Three different atoms in a one-dimensional trap

Atoms A, B and C of masses 2, 1 and 1 move on a continuous line, each in a harmonic trap with ħ = ω = 1. Pairs repel by gδ(x − x′), with g(AB) = 0, g(AC) = 1 and g(BC) = 1. E is the second level of even parity of the internal motion, without the centre of mass's ½.

Bounds are rounded outwards (lower ones down, upper ones up). Gaps come from the printed numbers.

In mass-scaled coordinates this is a plane oscillator, where a pair of reduced mass μ makes a δ line of strength γ = g√μ: 1√(2/3) = 0.81650 for AC and 1√(1/2) = 0.70711 for BC. Each ordering fills a wedge of angle φ, with cos²φ = (2/3) × (2/3)/2² = 1/9 (70.529°) for BAC, cos²φ = (2/3) × (1/2)/1² = 1/3 (54.736°) for ABC and cos²φ = (2/3) × (1/2)/1² = 1/3 (54.736°) for ACB. Free levels are 1, 3, 3, 3, 5, 5, 5, 5, …, and hard cores on all three pairs give 1 + 180°/54.736° in ABC, so 3 ≤ E ≤ 4.289.

In the free states with (2, 0), (1, 1) and (0, 2) quanta along and across AB, √π V = 0.81650 × [[11/27, −4/27, 4/27], [−4/27, 8/27, 10/27], [4/27, 10/27, 43/54]] + 0.70711 × [[1/3, 0, 1/3], [0, 2/3, −1/3], [1/3, −1/3, 1/2]] ≈ [[0.568, −0.121, 0.357], [−0.121, 0.713, 0.067], [0.357, 0.067, 1.004]], with eigenvalues 0.319, 0.762 and 1.204, so first order estimates 3 + 0.319/√π = 3.180.

Weinstein weakens each line by letting it act on only n Hermite modes. With G their free resolvent, each negative eigenvalue of 1/γ + G(ε) is a level lifted above ε. One mode for each line lifts this level by less than 0.01.

Rayleigh–Ritz with polynomials in each wedge's polar coordinates gives upper bounds. Gaps are relative to the shift from 3, about 0.195.
n | trial functions | lower | upper | gap | time
1 | 7 | 3.00 | 3.86 | 441% | 70 ms
2 | 19 | 3.1940 | 3.1976 | 1.8% | 80 ms
4 | 61 | 3.194453 | 3.194534 | 0.042% | 90 ms
8 | 127 | 3.194509 | 3.194532 | 0.012% | 0.12 s
16 | 271 | 3.1945240 | 3.1945310 | 0.0036% | 0.24 s
32 | 433 | 3.1945285 | 3.1945310 | 0.0013% | 0.53 s
So 3.1945285 ≤ E ≤ 3.1945310. Eight modes give 3.000 without AC (whose trial ⟨V⟩ is 0.081) and 3.000 without BC (whose trial ⟨V⟩ is 0.120).

The same methods enclose the other low levels of this symmetry.
level | free | bounds (lower at n = 8) | all cores hard
lowest | 1 | [1.61688, 1.61704] | 1 + 180°/70.529° ≈ 3.552 in BAC
third | 3 | [3.312551, 3.312553] | 1 + 180°/54.736° ≈ 4.289 in ACB
fourth | 3 | [3.52522, 3.52548] | 3 + 180°/70.529° ≈ 5.552 in BAC
fifth | 5 | [5.043426, 5.043427] | 1 + 360°/70.529° ≈ 6.104 in BAC
sixth | 5 | [5.163419, 5.163463] | 3 + 180°/54.736° ≈ 6.289 in ABC

Scaling all couplings:
g(AC), g(BC) | lower at n = 16 | upper
0.1, 0.1 | 3.0182429 | 3.0182430
0.5, 0.5 | 3.0946821 | 3.0946833
2, 2 | 3.385495 | 3.385523
10, 10 | 3.7624573 | 3.7624576